Adsorption–desorption dynamics of a lattice gas with excluded distances

Each site of an infinite chain is empty (0) or holds a particle (1). There may be no pair of particles at distance 2. A configuration's weight has a factor 1/4 for each particle and 2 for each pair of particles at distance 1. A particle leaves at rate 1, and an empty site fills at the rate new weight/old weight. Bound the generator's gap Δ in equilibrium.

All bounds are rounded outwards (lower ones down, upper ones up). The percentage width comes from the printed bounds, as does the percentage after “at least”, which is rounded down.

Minus the generator is H = Σhᵢ, where hᵢ flips site i (the dot), and is a projector times the sum g of its two rates:
context | 0 → 1 | 1 → 0 | g
00·00 | 1/4 | 1 | 5/4
00·10 01·00 | 1/2 | 1 | 3/2
Elsewhere its value is forced.
The moves connect all fillings of 3 or more sites, so only constants are invariant.

Path coupling gives Δ ≥ κ if a one-site difference between two copies always heals faster, by κ, than it spreads. It spreads to a neighbour at the difference of that neighbour's two flip rates. The worst contexts, one for each net rate:
context | healing rate | spreading rates at offsets −2,−1,1,2 | net
0000·1001 | 3/2 | 1/4, 0, 0, 0 | 5/4
0001·0001 | 3/2 | 1/2, 0, 0, 0 | 1
0000·0011 | 5/4 | 1/4, 1/4, 0, 0 | 3/4
0000·0001 | 5/4 | 1/4, 1/4, 1/4, 0 | 1/2
0000·0000 | 5/4 | 1/4, 1/4, 1/4, 1/4 | 1/4
So Δ ≥ 1/4. Taking each rate at its worst over all contexts, as Dobrushin does, leaves 5/4 − 1/2 − 1/4 − 1/4 − 1/2, which fails.

On 2 free sites (in parentheses) between fixed ones, the nonzero blocks of H are
00(00,01,10,11)00: [[2,−1,−1,0], [−4,6,0,−2], [−4,0,6,−2], [0,−4,−4,8]]/4, characteristic polynomial x(2x − 3)(4x² − 16x + 13), eigenvalues 0, (4 − √3)/2, 3/2, (4 + √3)/2
00(00,10)01 (and 1 more with this spectrum): [[1,−1], [−4,4]]/4, eigenvalues 0, 5/4
00(00,01)10 (and 3 more with this spectrum): [[1,−1], [−2,2]]/2, eigenvalues 0, 3/2

On 3 free sites, the nonzero blocks of H are
00(000,001,010,011,100,110)00: [[3,−1,−1,0,−1,0], [−4,6,0,−2,0,0], [−4,0,8,−2,0,−2], [0,−4,−4,8,0,0], [−4,0,0,0,6,−2], [0,0,−4,0,−4,8]]/4, characteristic polynomial x(x − 1)(4x − 7)(2x − 5)(2x² − 9x + 8), eigenvalues 0, 1, (9 − √17)/4, 7/4, 5/2, …
00(000,010,100,110)01 (and 1 more with this spectrum): [[2,−1,−1,0], [−4,6,0,−2], [−4,0,6,−2], [0,−4,−4,8]]/4, characteristic polynomial x(2x − 3)(4x² − 16x + 13), eigenvalues 0, (4 − √3)/2, 3/2, (4 + √3)/2
00(000,001,100)10 (and 1 more with this spectrum): [[3,−2,−1], [−4,4,0], [−4,0,4]]/4, eigenvalues 0, 1, 7/4
00(000,100)11 (and 2 more with this spectrum): [[1,−1], [−4,4]]/4, eigenvalues 0, 5/4
01(000,100)01 (and 3 more with this spectrum): [[1,−1], [−2,2]]/2, eigenvalues 0, 3/2
01(000,001,100)10: [[2,−1,−1], [−2,2,0], [−2,0,2]]/2, eigenvalues 0, 1, 2

A short certificate, checked exactly, is M = 0.5{h₁,h₂} + 0.5{h₂,h₃} + {h₁,h₃} + ΣᵢΣ_P aᵢ(P) g(P) Pᵢ ≥ 0, where h = Σg(P) P, with one projector P for each context:
context | g | a₁, a₂, a₃ | g − Σa
00·00 | 5/4 | 0.26, 0.15, 0.25 | 0.59
00·10 | 3/2 | 0.5, −0.1, 0.51 | 0.59
01·00 | 3/2 | 0.51, −0.1, 0.5 | 0.59
The anticommutators have total weight 1 at each distance up to 2, as in H², and farther terms commute and have products ≥ 0. So the translates of M add up to at most H² − 0.59H, and Δ ≥ 0.59.

The transfer matrix on 00, 01, 10, 11 is [[4,1,0,0], [0,0,4,2], [4,0,0,0], [0,0,4,0]]/4. From 8x⁴ − 8x³ − 2x − 1 = 0 its top eigenvalue is 1.232, with left vector (1, 0.2030, 0.2317, 0.08240) and right (1, 0.9268, 0.8119, 0.6592). Unrounded, these give P(000) = 0.568, P(001) = 0.131, P(010) = 0.094, P(011) = 0.038, P(100) = 0.131, P(110) = 0.038.

Upper bounds. A test function Σₓe^(ikx)uₓ gives Δ ≤ f/S, its Dirichlet form over its variance, per site. Below, [w] is 1 where the string w occurs and 0 elsewhere. For u = [0] at k = π/2, f sums probability × rate × |change|² over one direction of each move that contributes: (1→0) 0.16946 × 1 × 1. S is the Fourier sum of the covariances at all distances, and both come from unrounded values. The best few distinct bounds from each length of string, with k the best multiple of π/2 or π/3 for each u:
u | mean | covariance at distance 0, 1, … | k | S | f | Δ ≤
[0] | 0.831 | 0.141, 0.00925, −0.0287 | π/2 | 0.21212 | 0.16946 | 0.799
[00] | 0.699 | 0.210, 0.0789, −0.0279 | π/2 | 0.2773 | 0.2630 | 0.949
[01] | 0.131 | 0.114, −0.0173, −0.0173 | π/2 | 0.159 | 0.169 | 1.07
[000] | 0.568 | 0.245, 0.139, 0.0520 | π/3 | 0.392 | 0.450 | 1.15
[001] | 0.131 | 0.114, −0.0173, −0.0173 | π/2 | 0.159 | 0.169 | 1.07
[0001] | 0.107 | 0.0954, −0.0114, −0.0114, −0.0114 | π/3 | 0.120 | 0.167 | 1.40
Optimizing u on 3, 4, 5, 7, 9 sites (2, 3, 6, 15, 40 parameters, 0.09 s) gives Δ ≤ 0.7861, 0.7839, 0.77756, 0.77746, 0.77746 at k = 11π/24.

Lower bounds. Let εₘ be the least nonzero level of m consecutive terms with the worst fixed boundary. Terms more than 2 apart commute, so their products are ≥ 0, and ‖h‖ ≤ 3/2. Squaring the block and adding its translates, as Knabe did, then gives Δ ≥ (mεₘ − 2² × 3/2)/(m − 2). Gosset and Mozgunov's weights j(m + 1 − j) on the terms give (275/252)(ε₉ − 369/550) at m = 9. More flexibly, a semidefinite program makes Σᵢⱼhᵢhⱼ/(m − |i − j|) − γΣhᵢ/m + Y⊗1 − 1⊗Y ≥ 0 on the block, where Y acts on the excited states of m − 1 terms, within each class of strings that they connect. Over all translates Y cancels and only distant products are missing, so H² ≥ γH and Δ ≥ γ.
m | largest matrix | εₘ ≥ | that boundary | Knabe | Gosset–Mozgunov | unknowns in Y | γ | seconds
3 | 6 | 1 | 00…00 | none | none | 12 | 0.630 | 0.06
4 | 9 | 0.9267 | 00…00 | none | none | 43 | 0.661 | 0.09
5 | 15 | 0.9108 | 00…10 | none | none | 130 | 0.762 | 0.1
6 | 25 | 0.8674 | 00…00 | none | none | 371 | 0.7715 | 0.2
7 | 40 | 0.8674 | 00…01 | 0.0143 | none | 1020 | 0.7764 | 0.6
8 | 64 | 0.8396 | 00…00 | 0.119 | 0.0454 | 2754 | 0.77710 | 5
9 | 104 | 0.8396 | 00…01 | 0.222 | 0.184 | 7344 | 0.77712 | 63

What mattered at m = 7. Each version of that inequality is limited by a worst block state (uncertified), whose products at distance 0, 1, … add up to about the best γ, in units of its energy. With Y = 0 it has 14, ≈0, 36, <1, 36, ≈0, 14% of its energy on successive terms, whereas Y forces equal shares.
version | % of its energy in the leading contexts | products by distance | γ
Y = 0 | 00·00: 48, 00·10: 26, 01·00: 26 | 1.379, −0.007, −0.710, 0.006, 0.016, ≈0, ≈0 | 0.683
no products beyond distance 2 | 00·00: 58, 00·10: 21, 01·00: 21 | 1.353, −0.037, −0.617 | 0.699
full | 00·00: 58, 00·10: 21, 01·00: 21 | 1.356, −0.033, −0.566, 0.006, 0.014, 0.0001, ≈0 | 0.7764

So 0.77712 ≤ Δ ≤ 0.77746, a width of 0.044% of the upper bound. The level ε₉ exceeds Δ by at least 7.9%.